An image state outside a metal

The image charge is 1, and its plane lies β = 2 behind the wall, so v = 0.25/(z + 2). In atomic units H = −½ d²/dz² + V on the continuum z > 0, with a hard wall at 0 and V = −v. Enclose E, the second level.

Bounds are rounded outwards (lower ones down, upper ones up), and coefficients so as to lower each tangent and raise the parabola. Gaps and percentages come from the printed numbers.

Near 0, v ≈ 0.125 − 0.0625z, and far out v ≈ 0.25/z − 0.5/z². Since V ≥ −0.25/z, the Coulomb level with one node, n = 2, gives E ≥ −0.25²/(2·2²) = −1/128. V is convex in 1/z, so it lies above its tangent at z = 19, −0.00114 − 0.2047/z. Hence E ≥ −0.00114 − 0.2047²/(2·2²) ≥ −0.00638. V is concave in z², so it lies below the parabola −0.00685 + 0.0000008244z² that touches at z = 52. Its frequency is ω = √0.0000016488, so E ≤ −0.00685 + 3.5ω ≤ −0.00235.

Some values, each from the unrounded v:
z | z·v | V | tangent | parabola
1 | 0.0833 | −0.0833 | −0.206 | −0.00685
3 | 0.150 | −0.0500 | −0.0694 | −0.00684
8 | 0.200 | −0.0250 | −0.0267 | −0.00680
20 | 0.227 | −0.0114 | −0.0114 | −0.00652
30 | 0.234 | −0.00781 | −0.00796 | −0.00611
50 | 0.240 | −0.00481 | −0.00523 | −0.00479
80 | 0.244 | −0.00305 | −0.00370 | −0.00157
200 | 0.248 | −0.00124 | −0.00216 | 0.0261

Temple's E ≥ ⟨H⟩ − variance/(ρ − ⟨H⟩) needs a floor ρ under all but two levels. The tangent at z = 40, with n = 3, gives −0.000284 − 0.2268²/(2·3²) ≥ −0.003142. That is used as ρ.

Lehmann's and Ritz's bounds from z (1 + αz)exp(−αz), with a geometric sequence of α chosen afresh in each row. The moments (uncertified) are Ritz's, and the variance is that of the mixture with the highest Temple bound. Gaps are relative to the binding at the best upper bound.
functions | first α | ratio | ⟨z⟩ | ⟨v⟩ | variance | lower | upper | gap/binding | seconds, given the α
2 | 0.064 | 3 | 39.6 | 0.00802 | 5.9e-7 | −0.00544 | −0.00513 | 0.059 | 0.02
3 | 0.076 | 2 | 36.9 | 0.00863 | 1.8e-7 | −0.005298 | −0.005214 | 0.016 | 0.02
4 | 0.1 | 1.5 | 33.1 | 0.00941 | 4.1e-8 | −0.005274 | −0.005255 | 0.0036 | 0.02
6 | 0.09 | 1.5 | 34.0 | 0.00925 | 6.1e-9 | −0.0052606 | −0.0052588 | 3.4e-4 | 0.02
9 | 0.1 | 1.3 | 33.8 | 0.00927 | 1.3e-10 | −0.005259707 | −0.005259674 | 6.3e-6 | 0.04
13 | 0.1 | 1.2 | 33.8 | 0.00927 | 6.5e-13 | −0.00525968102 | −0.00525968072 | 5.7e-8 | 0.05

So −0.00525968102 ≤ E ≤ −0.00525968072. Half of the variance comes from z < 25 with two functions, and from z < 2.2 with 13. Relative to the binding energy, the earlier lower bounds fall short of the best upper one by 49% (Coulomb) and 21% (tangent). The state is bound by about 143 meV, 1.8 nm above the wall on average.

Varying β:
β | tangent | parabola | lower | upper
0.7 | −0.00722 | −0.00246 | −0.0063994 | −0.0063993
1.4 | −0.00673 | −0.00241 | −0.0056874 | −0.0056872
2 | −0.00638 | −0.00235 | −0.0052597 | −0.0052596
2.8 | −0.00598 | −0.00229 | −0.0048275 | −0.0048274
5.6 | −0.004978 | −0.002107 | −0.0038889 | −0.0038888